Ising model on the honeycomb lattice, with J₁, J₂, J₄, J₅, J₆ and J₇

The infinite honeycomb lattice consists of the integer points (x, y) with x − y not divisible by 3, with metric R² = x² + xy + y². Each site has a spin σ = ±1, and H = Σ J σᵢσⱼ, counting each pair once, with couplings labelled by symmetry class.

class | R² | example | pairs per site
1 | 1 | (1,0) to (0,1) | 3/2
2 | 3 | (2,0) to (0,1) | 3
4 | 7 | (−2,0) to (0,1) | 3
5 | 9 | (−2,0) to (1,0) | 3
6 | 12 | (−2,0) to (0,2) | 3
7 | 13 | (4,0) to (0,1) | 3

Bound the ground-state energy per site, E₀, for (J₁, J₂, J₄, J₅, J₆, J₇) = (12, 3, −2, 1, 1, 1), (20, 2, 1, 1, 3, 1), (4, 1, 1, 1, 1, 1) and (6, 1, 2, 3, 2, 2).

With spatial averages C = ⟨σᵢσⱼ⟩, the energy per site is E = (3/2)J₁C₁ + 3J₂C₂ + 3J₄C₄ + 3J₅C₅ + 3J₆C₆ + 3J₇C₇. An inequality that holds in every state of a small cluster can be averaged over all the cluster's symmetry images. That makes it a linear constraint on these moments in any configuration, periodic or not. Below, a, b, c, … are the values on a cluster's sites, in order, and brackets give the classes of their pairs. Each step adds a constraint that the last optimum violates, and minimizes E again. The steps were picked from a wider search, with the final certificate known.

For (12, 3, −2, 1, 1, 1), E = 18C₁ + 9C₂ − 6C₄ + 3C₅ + 3C₆ + 3C₇. Term by term, E ≥ −42 at the moments (C₁, C₂, C₄, C₅, C₆, C₇) = (−1, −1, 1, −1, −1, −1).
On the triangle a (1,0), b (2,0), c (0,1) [ab, ac in class 1; bc in 2], ⟨(a+b+c)²⟩ = 3 + 4C₁ + 2C₂ ≥ 1, as the sum is odd, so L₁ = 1 + 2C₁ + C₂ ≥ 0. It was −2 at the last optimum; now linear programming gives E ≥ −24 at (−1, 1, 1, −1, −1, −1).
On the triangle a (1,−1), b (−2,0), c (0,2) [ab, ac in 4; bc in 6], (b+c−a)² ≥ 1 gives L₂ = 1 − 2C₄ + C₆ ≥ 0. It was −2; now E ≥ −18 at (−1, 1, 1, −1, 1, −1).
On (1,0), (4,0), (0,1) [ac in 1; ab in 5; bc in 7], (a+b+c)² ≥ 1 gives L₃ = 1 + C₁ + C₅ + C₇ ≥ 0. It was −2; now E ≥ −15 at (0, −1, 1, −1, 1, 0).
On (1,0), (3,1), (0,2) [ac in 2; ab, bc in 4], (a−b+c)² ≥ 1 gives L₄ = 1 + C₂ − 2C₄ ≥ 0. It was −2, but (0, −1, 0, −1, −1, 0) still reaches −15.
On (0,1), (3,1), (0,4) [all pairs in class 5], (a+b+c)² ≥ 1 gives L₅ = 1 + 3C₅ ≥ 0. It was −2, but (0, −1, 0, −1/3, −1, −2/3) still reaches −15.
On (4,0), (0,1), (0,2) [bc in 1; ac in 6; ab in 7], (a+b+c)² ≥ 1 gives L₆ = 1 + C₁ + C₆ + C₇ ≥ 0. It was −2/3; now E ≥ −14 at (−1/3, −1/3, 1/3, −1/3, −1/3, −1/3).
On a (1,0), b (4,0), c (0,1), d (0,2), e (3,2) [ac, cd in 1; ad, be in 2; ab, de in 5; ae, bd in 6; bc, ce in 7], ⟨(a+b+c+d+e)²⟩ = 5 + 4C₁ + 4C₂ + 4C₅ + 4C₆ + 4C₇ ≥ 1, so L₇ = 1 + C₁ + C₂ + C₅ + C₆ + C₇ ≥ 0. It was −2/3; now E ≥ −27/2 at (−1/2, 0, 1/2, −1/3, 0, −1/6).
On a (0,−2), b (3,−1), c (2,0), d (−1,1), e (0,1) [bc, de in 1; ce in 2; ad, be, cd in 4; ae in 5; ac, bd in 6; ab in 7], ⟨(a+b+c−d−e)²⟩ = 5 + 4C₁ − 2C₂ − 6C₄ − 2C₅ + 2C₇ ≥ 1, so L₈ = 2 + 2C₁ − C₂ − 3C₄ − C₅ + C₇ ≥ 0. It was −1/3; now E ≥ −66/5 at (−7/15, −1/15, 7/15, −1/3, −1/15, −1/15).
On a (1,−1), b (−1,0), c (1,0), d (2,0), e (0,2) [ac, cd in 1; ab, ad, ce in 2; bc, de in a further class 3, with R² = 4; ae, be in 4; bd in 5], ⟨(a+b+c+d−e)²⟩ = 5 + 4C₁ + 2C₂ − 4C₄ + 2C₅ ≥ 1, so L₉ = 2 + 2C₁ + C₂ − 2C₄ + C₅ ≥ 0. It was −4/15; now E ≥ −90/7 at (−3/7, −1/7, 3/7, −1/7, −1/7, −1/7).
The certificate is E + 90/7 = (165/28)L₁ + (9/14)L₂ + (3/28)L₄ + (33/14)L₇ + (9/14)L₈ + (9/7)L₉, in which no term is negative. From above, a search of periodic cells suggests σ = −1 only where 4x − y ≡ 1, 2, 4, 8, 11, 14, 16 mod 21 (14-site √7×√7 cell). Per cell 15 of 21, 24 of 42, 12 of 42, 24 of 42, 24 of 42 and 24 of 42 pairs are antiparallel, which matches the optimum, so E₀ = −90/7.
Relative to the ordering energy (a uniformly random configuration’s energy minus this one’s), 90/7, the gap went 227%, 87%, 40%, 17%, 17%, 17%, 8.9%, 5.0%, 2.7%, 0, and dropping one constraint reopens it to 87% (L₁), 5.0% (L₂), 1.1% (L₄), 8.9% (L₇), 5.0% (L₈) or 2.7% (L₉). As C₁ = −3/7 + (9/28)L₁ + (1/14)L₂ − (9/28)L₄ − (1/14)L₇ + (1/14)L₈ + (1/7)L₉, any configuration within ε of E₀ has −3/7 − 3ε ≤ C₁ ≤ −3/7 + (1/9)ε.

For (20, 2, 1, 1, 3, 1), E = 30C₁ + 6C₂ + 3C₄ + 3C₅ + 9C₆ + 3C₇. With L₁ to L₉, E ≥ −34 at (−1, 1, −1, −1/3, −1, 1).
On (0,−1), (1,0), (2,1) [ab, bc in 2; ac in 6], (a−b+c)² ≥ 1 gives L₁₀ = 1 − 2C₂ + C₆ ≥ 0. It was −2; now E ≥ −51/2 at (−1/2, 0, −1, −1/3, −1, 5/6).
On (0,−2), (1,0), (2,0) [bc in 1; ab in 4; ac in 6], (a+b+c)² ≥ 1 gives L₁₁ = 1 + C₁ + C₄ + C₆ ≥ 0. It was −3/2; now E ≥ −22 at (−2/3, 1/3, 0, −1/3, −1/3, 0).
On a (1,0), b (4,0), c (0,1), d (3,1), e (0,2) [ac, bd, ce in 1; ae in 2; ad, de in 4; ab, cd in 5; be in 6; bc in 7], ⟨(a+b+c+d+e)²⟩ = 5 + 6C₁ + 2C₂ + 4C₄ + 4C₅ + 2C₆ + 2C₇ ≥ 1, so L₁₂ = 2 + 3C₁ + C₂ + 2C₄ + 2C₅ + C₆ + C₇ ≥ 0. It was −2/3; now E ≥ −108/5 at (−3/5, 1/5, 1/5, −1/5, −3/5, 1/5).
On (2,−2), (−2,0), (0,2) [all pairs in class 6], (a+b+c)² ≥ 1 gives L₁₃ = 1 + 3C₆ ≥ 0. It was −4/5; now E ≥ −21 at (−2/3, 1/3, 0, 0, −1/3, 0).
On a (3,−2), b (0,−1), c (−1,0), d (2,1), e (1,2) [bc, de in 1; ab, ad in 4; ac, ae, bd, ce in 6; be, cd in 7], ⟨(a+b+c+d+e)²⟩ = 5 + 4C₁ + 4C₄ + 8C₆ + 4C₇ ≥ 1, so L₁₄ = 1 + C₁ + C₄ + 2C₆ + C₇ ≥ 0. It was −1/3; now E ≥ −146/7 at (−2/3, 1/3, 5/21, −2/7, −1/3, 2/21).
On (0,−1), (1,0), (2,0) [bc in 1; ab in 2; ac in 4], (b+c−a)² ≥ 1 gives L₁₅ = 1 + C₁ − C₂ − C₄ ≥ 0. It was −5/21; now E ≥ −41/2 at (−2/3, 1/3, 0, −1/6, −1/3, 1/3).
The certificate is E + 41/2 = (45/4)L₁ + (21/8)L₁₀ + (3/2)L₁₂ + (5/8)L₁₃ + (3/2)L₁₄ + (3/2)L₁₅. Take σ = −1 only at (1,−3), (2,−2), (0,−1), (3,−1), (−1,0), (1,0), (0,1), (3,1), (1,2), (4,2), (−1,3), (2,3), (0,4), (2,4), (0,5), (1,6), with periods (6,0), (−4,8) (32-site cell). Per cell 40 of 48, 32 of 96, 48 of 96, 56 of 96, 64 of 96 and 32 of 96 pairs are antiparallel, which matches the optimum, so E₀ = −41/2.
Relative to the ordering energy, 41/2, the gap went 66%, 24%, 7.3%, 5.4%, 2.4%, 1.7%, 0, and dropping one constraint reopens it to 61% (L₁), 3.4% (L₁₂), 1.7% (L₁₃), 2.4% (L₁₄) or 1.7% (L₁₅). Dropping just L₁₀ costs nothing. For general couplings the multipliers are (3J₁ + 6J₄ − 9J₅ − 12J₇)/4 on L₁, (3J₁ − 12J₂ + 18J₄ − 9J₅ − 24J₇)/8 on L₁₀, 3J₅/2 on L₁₂, (4J₂ + 7J₅ + 8J₆ − J₁ − 6J₄ − 8J₇)/8 on L₁₃, (6J₇ − 3J₅)/2 on L₁₄ and (3J₅ + 6J₇ − 6J₄)/2 on L₁₅. Varying J₄ alone, the proof holds for −1/6 ≤ J₄ ≤ 3/2.

For (4, 1, 1, 1, 1, 1), E = 6C₁ + 3C₂ + 3C₄ + 3C₅ + 3C₆ + 3C₇. With L₁ to L₁₅, E ≥ −27/5 at (0, −1, −4/5, 3/5, 2/5, −1).
On the sites of L₂, (a+b+c)² ≥ 1 gives L₁₆ = 1 + 2C₄ + C₆ ≥ 0. It was −1/5; now E ≥ −69/13 at (−1/13, −11/13, −9/13, 7/13, 5/13, −1).
On (1,−1), (4,0), (0,1) [ac in 2; ab, bc in 7], (a+b+c)² ≥ 1 gives L₁₇ = 1 + C₂ + 2C₇ ≥ 0. It was −24/13; now E ≥ −33/7 at (−1/7, −5/7, −3/7, 1/7, −1/7, −1/7).
On a (1,0), b (2,0), c (0,1), d (3,1), e (3,2), f (−1,3), g (2,3), k (−1,4), l (0,4) [ab, ac, de, eg, fk, kl in 1; bc, bd, cf, dg, fl, gl in 2; ad, af, be, ck, el, gk in 4; bf, bg, cd, cl, dl, fg in 5; ae, ak, bl, cg, df, ek in 6; ag, al, bk, ce, dk, ef in 7], ⟨(a+b+c+d+e+f+g+k+l)²⟩ = 9 + 12C₁ + 12C₂ + 12C₄ + 12C₅ + 12C₆ + 12C₇ ≥ 1, so L₁₈ = 2 + 3C₁ + 3C₂ + 3C₄ + 3C₅ + 3C₆ + 3C₇ ≥ 0. It was −16/7; now E ≥ −4 at (−2/3, 1/3, −1/3, 1/3, 1/3, −2/3).
On a (2,−2), b (1,−1), c (1,0), d (4,0), e (0,1), f (2,1), g (3,1), k (0,2), l (1,2), add these lines, whose means follow the arrows:
  2(ab + dg) + bc + ce + ek + fg + fl + kl → 10C₁
  ac + ck + df + fk → 4C₂
  bf + bk + cg + gk → 4C₄
  af + bl + cd + eg → 4C₅
  ad + ak + bg + dk → 4C₆
  ag + al + bd + de → 4C₇
Over 2⁹ states the least sum is −6, so L₁₉ = 3 + 5C₁ + 2C₂ + 2C₄ + 2C₅ + 2C₆ + 2C₇ ≥ 0. It was −1/3; now E ≥ −11/3 at (−5/9, 1/9, −7/9, 5/9, 5/9, −5/9).
The certificate is E + 11/3 = (1/3)L₁₈ + L₁₉. Take σ = −1 only at (0,−1), (1,−1), (2,0), (4,0), (−1,1), (0,1), (1,2), (3,2), (−1,3), (1,3), (−1,4), (3,4), with periods (6,0), (0,6) (24-site 2√3×2√3 cell). Per cell 28 of 36, 32 of 72, 28 of 72, 48 of 72, 48 of 72 and 28 of 72 pairs are antiparallel, and the moments are (−5/9, 1/9, 2/9, −1/3, −1/3, 2/9), so E₀ = −11/3.
Relative to the ordering energy, 11/3, the gap went 47%, 45%, 29%, 9.1%, 0, and dropping one constraint reopens it to 23% (L₁₈) or 9.1% (L₁₉). The simpler choice of σ = −1 only where 4x − y ≡ 1, 4, 7, 10, 14, 17, 20, 23 mod 24 (16-site cell) has moments (−1/2, 0, 1/3, −1/3, −1/3, 1/6), so the certificate's nonzero term is L₁₉ = 1/6, and it lies 1/6 above the lower bound.

For (6, 1, 2, 3, 2, 2), E = 9C₁ + 3C₂ + 6C₄ + 9C₅ + 6C₆ + 6C₇. With L₁ to L₁₉, E ≥ −55/7 at (−11/21, 3/7, 1/21, −1/3, −1/7, −1/7).
On a (2,−2), b (3,−2), c (0,−1), d (1,−1), e (3,−1), f (−1,0), g (2,0), k (−1,1), l (0,1), m (2,1), o (0,2), p (1,2), add:
  2(ab + be + cf + fk + mp + op) + ad + cd + eg + gm + kl + lo → 18C₁
  bd + bg + df + fl + gp + lp → 6C₂
  af + al + bc + bm + cg + dm + do + el + ep + fo + gk + kp → 12C₄
  2(bl + dp + fg) + ak + am + ce + co + eo + km → 12C₅
  3(bf + bp + fp) + ao + cm + ek → 12C₆
  2(ap + bk + bo + cp + ef + fm) → 12C₇
Over 2¹² states the least sum is −12, so L₂₀ = 2 + 3C₁ + C₂ + 2C₄ + 2C₅ + 2C₆ + 2C₇ ≥ 0. It was −2/7; now E ≥ −7 at (−13/21, 5/21, 1/7, −1/3, −1/3, 1/3).
The certificate is E + 7 = L₅ + 3L₂₀. Take σ = −1 only where x − y ≡ 0, 1 mod 4 (8-site cell). Per cell 8 of 12, 8 of 24, 8 of 24, 16 of 24, 16 of 24 and 16 of 24 pairs are antiparallel, and the moments are (−1/3, 1/3, 1/3, −1/3, −1/3, −1/3), so E₀ = −7.
Relative to the ordering energy, 7, the gap went 12%, 0, and dropping one constraint reopens it to 29% (L₅) or 12% (L₂₀). The simpler choice of σ = −1 only where x + y ≡ 0 mod 2 (4-site cell) has moments (−1/3, −1/3, −1/3, −1/3, 1, −1/3), so the certificate's nonzero term is L₂₀ = 2/3, and it lies 3·(2/3) = 2 above the lower bound.

The searches whose results were kept took 2 s.